Two electrons in an elliptic quantum dot

Two electrons in a trap with frequencies 1 and 3 have the relative Hamiltonian H = p² + ¼[x² + 9y²] + λ/r on ℝ², in oscillator units, with λ = 9. E₁ ≤ E₂ ≤ … are its triplet levels that are odd in x and even in y.

Bounds, including ρ, are rounded outwards (lower ones down, upper ones up). Gaps come from the printed numbers.

At λ = 0, the levels (i + ½) + 3(j + ½), with i odd and j even, begin with 3 at (1, 0), 5 at (3, 0), 7 at (5, 0), 9 at (1, 2), 9 at (7, 0), 11 at (3, 2), 11 at (9, 0) and 13 at (5, 2). The tangent 9/r ≥ 13.5/2.78 − 4.5r²/2.78³ takes 0.8378 off each squared trap frequency, leaving modes 0.4027 and 2.8570. So E₁ ≥ 6.888 from 4.8561 + 1.5 × 0.4027 + 0.5 × 2.8570 and E₂ ≥ 7.694 from 4.8561 + 3.5 × 0.4027 + 0.5 × 2.8570.

Trial functions are rᵏ cos lθ exp(−0.425r²), with θ the angle from the x axis and |l| ≤ k ≤ D. H sends rᵏ to (l² − k²)rᵏ⁻² + λrᵏ⁻¹ + (1.7k + 1.7)rᵏ + (1.5275 − 2 cos²θ)rᵏ⁺², and between l = 1, 3 and 5, cos²θ has diagonal 3/4, 1/2, 1/2 and couplings 1/4 and 1/4.

Levels rise with λ, and if Eₙ₊₁ ≥ ρ, a state with mean η < ρ and variance σ² proves Eₙ ≥ η − σ²/(ρ − η). So start from E₈ ≥ 13, and raise λ while the Ritz value of E₇ (D = 28) stays under that.
λ | Ritz values just below η | η − σ²/(ρ − η) | from here on
4.25 | 8.99, 10.80, 11.14, 12.63 | 12.9117 − (5.4×10⁻⁵)/(13 − 12.9117) | E₇ ≥ 12.911
4.75 | 7.42, 9.21, 11.01, 11.36 | 12.8124 − 0.00013/(12.911 − 12.8124) | E₆ ≥ 12.811
8 | 7.05, 8.78, 10.54, 12.28 | 12.7096 − (4.6×10⁻⁶)/(12.811 − 12.7096) | E₅ ≥ 12.709
9 | 7.44, 9.17, 10.92 | 12.6569 − (4.8×10⁻⁵)/(12.709 − 12.6569) | E₄ ≥ 12.655

At λ = 9, take ρ = 12.655. On the lowest three Ritz vectors, each negative eigenvalue μ of H − ρ against (H − ρ)² gives one of Lehmann's lower bounds ρ + 1/μ, from E₃ down. E₁'s gap is relative to its Coulomb shift 4.44.
D | functions | E₃ | E₂ | E₁ | σ² for E₁ | gap | time
4 | 6 | [8.39, 14.89] | [5.28, 11.11] | ≤ 7.985 | 2.8 | – | 9 ms
6 | 12 | [9.38, 12.82] | [7.35, 9.86] | ≤ 7.584 | 1.1 | – | 10 ms
8 | 20 | [9.56, 11.71] | [7.49, 9.40] | [5.85, 7.48] | 0.35 | 37% | 10 ms
12 | 42 | [10.38, 11.01] | [9.097, 9.184] | [7.4394, 7.4432] | 0.017 | 0.086% | 20 ms
16 | 72 | [10.866, 10.924] | [9.1672, 9.1702] | [7.442185, 7.442267] | 0.00042 | 0.0018% | 50 ms
24 | 156 | [10.918360, 10.918435] | [9.1697194, 9.1697212] | [7.442251147, 7.442251169] | 1.1×10⁻⁷ | 5.0×10⁻⁷% | 0.11 s
For E₁ alone, ρ = 7.694 would have served too. E₁'s trial state has weights 0.6535, 0.2659, 0.0660, 0.0124, 0.0019, 0.0003 in l = 1, 3, 5, 7, 9, 11, and under 0.0001 in each other l.